Eight protons in the 0j15/2 shell with a 1/r repulsion: bounds on the lowest I = 1 level

Eight protons occupy one j = 15/2 orbit, a finite basis of 16 states. In MeV,
H = 2 n₀ + 1.77 n₂ + 1.61 n₄ + 1.5 n₆ + 1.43 n₈ + 1.39 n₁₀ + 1.39 n₁₂ + 1.46 n₁₄,
where n_J counts the pairs of angular momentum J = 0, 2, …, 14. The pair energies are the matrix elements of 1/r between oscillator orbitals, scaled and rounded. Bound E, the lowest of the four levels with total spin I = 1.

Bounds are rounded outwards (lower ones down, upper ones up), and the certificate's collected terms down. Gaps and percentages come from the printed numbers.

⟨H⟩ depends only on the mean n_J ≥ 0, so minimizing it under any conditions that every state obeys bounds E from below. There are 8·7/2 = 28 pairs, so E ≥ 28·1.39 = 38.92. Written as a sum over pairs, I² fixes X = 6 n₂ + 20 n₄ + 42 n₆ + 72 n₈ + 110 n₁₀ + 156 n₁₂ + 210 n₁₄ at I(I + 1) + 8·6·j(j + 1) = 2 + 3060 = 3062. These sum rules give 38.93, at n₈ = 9/19 and n₁₀ = 523/19.

The square of the rank-k multipole operator (k = 2, …, 15) can't be negative. Recoupled into pairs, it is G_k = 8 + 2 Σ R_k(J) n_J ≥ 0, with R_k(J) = −16{15/2 15/2 J; 15/2 15/2 k} (a 6j symbol). With v particles unpaired (the seniority), the quasi-spin Casimir gives n₀ = (8 − v)(10 − v)/32. The levels divide into 2 with v = 6 and 2 with v = 8, so n₀ ≤ 1/4.

Of these 15 inequalities the minimum violates six. Each step imposes the violated one that raises the bound most. Only the closest runners-up are named, and bounds come from the unrounded minima.
1. G₂ = 8 + (3570 n₀ + 3074 n₂ + 2010 n₄ + 602 n₆ − 798 n₈ − 1710 n₁₀ − 1526 n₁₂ + 490 n₁₄)/1785 is −18.6 there. Imposing G₂ ≥ 0 gives E ≥ 40.20, at n₈ ≈ 19.98, n₁₂ = 91/81 and n₁₄ ≈ 6.90. In its place, G₁₁ (which was −9.4) would give 39.37, G₁₀ (which was −9.9) would give 39.19 and G₆ (which was −7.6) would give 39.09.
2. G₁₃ ≈ 8 − 2 n₀ + 0.4471 n₂ + 0.474 n₄ − 0.7567 n₆ − 0.5047 n₈ − 0.0927 n₁₀ − 0.0054 n₁₂ − 0.0001 n₁₄ is −2.09 there. Imposing G₁₃ ≥ 0 gives E ≥ 40.27, at n₄ ≈ 1.03, n₈ ≈ 16.08, n₁₀ ≈ 4.03 and n₁₄ ≈ 6.86. In its place, G₄ (which was −4.3) would give 40.26, G₁₂ (which was −6.9) would give 40.25 and G₅ (which was −8.0) would give 40.23.
3. G₅ = 8 − (25194 n₀ + 9386 n₂ − 8758 n₄ − 7462 n₆ + 6738 n₈ + 4914 n₁₀ − 9438 n₁₂ + 11154 n₁₄)/12597 is −7.53 there. Imposing G₅ ≥ 0 gives E ≥ 40.29, at n₄ ≈ 1.28, n₆ ≈ 0.877, n₈ ≈ 15.68, n₁₂ ≈ 4.88 and n₁₄ ≈ 5.28. In its place, G₁₂ (which was −4.9) would give 40.28.
4. G₁₂ = 8 + (1114350 n₀ − 476330 n₂ + 180550 n₄ + 144670 n₆ − 414330 n₈ − 174930 n₁₀ − 17058 n₁₂ − 330 n₁₄)/557175 is −3.17 there. Imposing G₁₂ ≥ 0 gives E ≥ 40.29, at n₄ ≈ 0.771, n₆ ≈ 3.70, n₈ ≈ 10.01, n₁₀ ≈ 5.39, n₁₂ ≈ 2.40 and n₁₄ ≈ 5.73. In its place, G₄ (which was −1.3) would give 40.29.
Now all 15 hold. For a certificate, subtract the conditions with rounded multipliers, collect terms, and give all 28 pairs the lowest coefficient:
H ≥ H − 0.08136 G₂ − 0.0312 G₁₃ − 0.002918 G₅ − 0.001131 G₁₂ + 0.0003208 (X − 3062)
≥ −1.9152 + 1.9032 n₀ + 1.6210 n₂ + 1.5076 n₄ + 1.5076 n₆ + 1.5076 n₈ + 1.5076 n₁₀ + 1.5076 n₁₂ + 1.5076 n₁₄
≥ −1.9152 + 28·1.5076 ≥ 40.29.
Leaving out one group at a time, the linear program falls to 39.37 without the even-rank G_k and to 40.26 without the odd-rank G_k, and can spare seniority.

Trial states in this sector bound E from above. One of greatest G₂, with n_J ≈ 0, 1.86, 2.45, 3.52, 4.57, 4.97, 4.71, 5.92, gives E ≤ 41.15. The best I = 1 vector in 519 determinants (0.3 s), with n_J ≈ 0, 1.04, 2.43, 4.01, 4.69, 5.15, 5.71, 4.97, gives E ≤ 40.83. The best vector's excess of 0.54 MeV over 40.29 comes from the certificate's terms (multiplier times value in the unrounded state), led by 0.08136·3.34 for G₂ (50%), 0.1134·1.04 for n₂ (22%), 0.0312·3.71 for G₁₃ (21%) and 0.002918·6.64 for G₅ (4%). The other 3% is rounding and smaller terms.

For O of the form a†a†a† (T1) or a†a†a (T2), the three-body terms of O†O + OO† ≥ 0 cancel, which leaves 40 matrix conditions on the n_J, of size ≤ 8. Step 4 violates 21, above all T2 at rank 11/2. That one implies −105 n₀ + 86 n₂ + 140 n₄ − 17 n₆ − 32 n₈ + 12 n₁₀ + 42 n₁₂ − 31 n₁₄ ≥ 0, where step 4 has −287, and this cut alone gives 40.32. With all 40, a minimum (uncertified) has n_J ≈ 0.005, 0.53, 1.73, 3.75, 6.26, 7.11, 3.21, 5.40.
conditions | E ≥ | gap | time
sum rules | 38.93 | 311% | <1 ms
linear program | 40.29 | 89% | 2 ms
+ T1 | 40.50 | 54% | 30 ms
+ T2 | 40.54 | 48% | 90 ms
Gaps to the upper bound are shares of the 0.61 MeV spread of the pair energies. So 40.54 ≤ E ≤ 40.83 MeV, with the lower bound from the T2 row, whose own certificate isn't printed.

Adding ⟨H⟩ ≤ 40.83 and extremizing each n_J encloses its mean in the true lowest state.
J | linear program | + T1, T2
0 | 0.00 to 0.25 | 0.00 to 0.25
2 | 0.00 to 3.30 | 0.28 to 1.76
4 | 0.00 to 6.43 | 0.93 to 4.27
6 | 0.00 to 9.04 | 1.72 to 6.34
8 | 0.00 to 11.65 | 1.87 to 8.41
10 | 0.00 to 12.39 | 2.77 to 9.21
12 | 0.00 to 14.02 | 2.47 to 10.58
14 | 1.03 to 7.59 | 2.55 to 6.17